Inner projections for two particles in a one-dimensional trap, with Rydberg-dressed repulsion

Two particles in ℝ have H = ½(p₁² + p₂² + r₁² + r₂²) + V in oscillator units, with V = 80/(64 + r⁶) at distance r. E is the lowest level with odd relative parity (as for polarized fermions) and an unexcited centre of mass.

Bounds are rounded outwards (lower ones down, upper ones up). Gaps come from the printed numbers.

Write the state as f(r) times the free r exp(−r²/4). On f, H = 2 + K + V, and means ⟨…⟩ have the weight r² exp(−r²/2). Here Krᵏ = k rᵏ − k(k + 1) rᵏ⁻², so Kr² = −6 + 2r² and Kr³ = −12r + 3r³. Its levels are 0, 2, 4, … ⟨Krᵏ⟩ = 0 and ⟨r⟩ = μ = 2√(2/π) ≈ 1.595769 give ⟨r²⟩ = 3, ⟨r³⟩ = 4μ, ⟨r⁴⟩ = 15, ⟨r⁵⟩ = 24μ, ⟨r⁶⟩ = 105, ⟨r⁷⟩ = 192μ, ⟨r⁸⟩ = 945, ⟨r⁹⟩ = 1920μ, ⟨r¹⁰⟩ = 10395, ⟨r¹¹⟩ = 23040μ and ⟨r¹²⟩ = 135135.

Schwarz's inequality gives V ≥ |g⟩⟨g|/⟨g²/V⟩ for any g. Choosing g = (K − ε)f makes this weaker repulsion solvable: it lifts as many of K's levels above ε as the quadratic form G = ⟨fg⟩ + ⟨g²/V⟩ has negative directions. Try f = 1, with Kf = 0 and 1/V = (64 + r⁶)/80:
⟨(64 + r⁶)f²⟩ = ⟨64 + r⁶⟩ = 64 + 105 = 169.
So G = (169/80)ε² − ε, negative from 0 to 0.473. Hence E − 2 ≥ 0.473.

At ε = 0.791, one level must be lifted:
f = 1 + 0.184r² − 0.0173r³
g = −1.895 + 0.2076r + 0.222456r² − 0.0382157r³
⟨fg⟩ ≈ ⟨−1.895 + 0.2076r − 0.126224r² + 0.0327662r³ + 0.03734042r⁴ − 0.01088018r⁵ + 0.0006611316r⁶⟩ ≈ −1.520410
⟨g²/V⟩ ≈ ⟨2.87282 − 0.6294432r − 0.6400084r² + 0.189761r³ + 0.02689561r⁴ − 0.0136021r⁵ + 0.04605616r⁶ − 0.00983505r⁷ − 0.01000013r⁸ + 0.002965015r⁹ + 0.0004202439r¹⁰ − 0.0002125328r¹¹ + 0.0000182555r¹²⟩ ≈ 1.520280.
G ≈ −0.000130 < 0, so E − 2 ≥ 0.791. Bazley's projection on 1, 2, 4, 8 and 16 of K's eigenfunctions gives 0.473, 0.745, 0.795, 0.8056 and 0.807111.

Building f from the first n of 1, r², r³, …, with Rayleigh–Ritz in the same, encloses E − 2. Gaps are relative to V's shift of this level, about 0.807.
n | lower | upper | gap | time
2 | 0.745 | 0.809 | 7.9% | 8 ms
3 | 0.791 | 0.809 | 2.2% | 0.18 s
4 | 0.793 | 0.808 | 1.9% | 0.11 s
6 | 0.8047 | 0.8073 | 0.32% | 20 ms
8 | 0.80667 | 0.80722 | 0.068% | 30 ms
12 | 0.807152 | 0.807210 | 0.0072% | 90 ms
16 | 0.8071998 | 0.8072094 | 0.0012% | 0.12 s
24 | 0.80720906 | 0.80720931 | 3.1×10⁻⁵% | 0.29 s
So 2.80720906 ≤ E ≤ 2.80720931.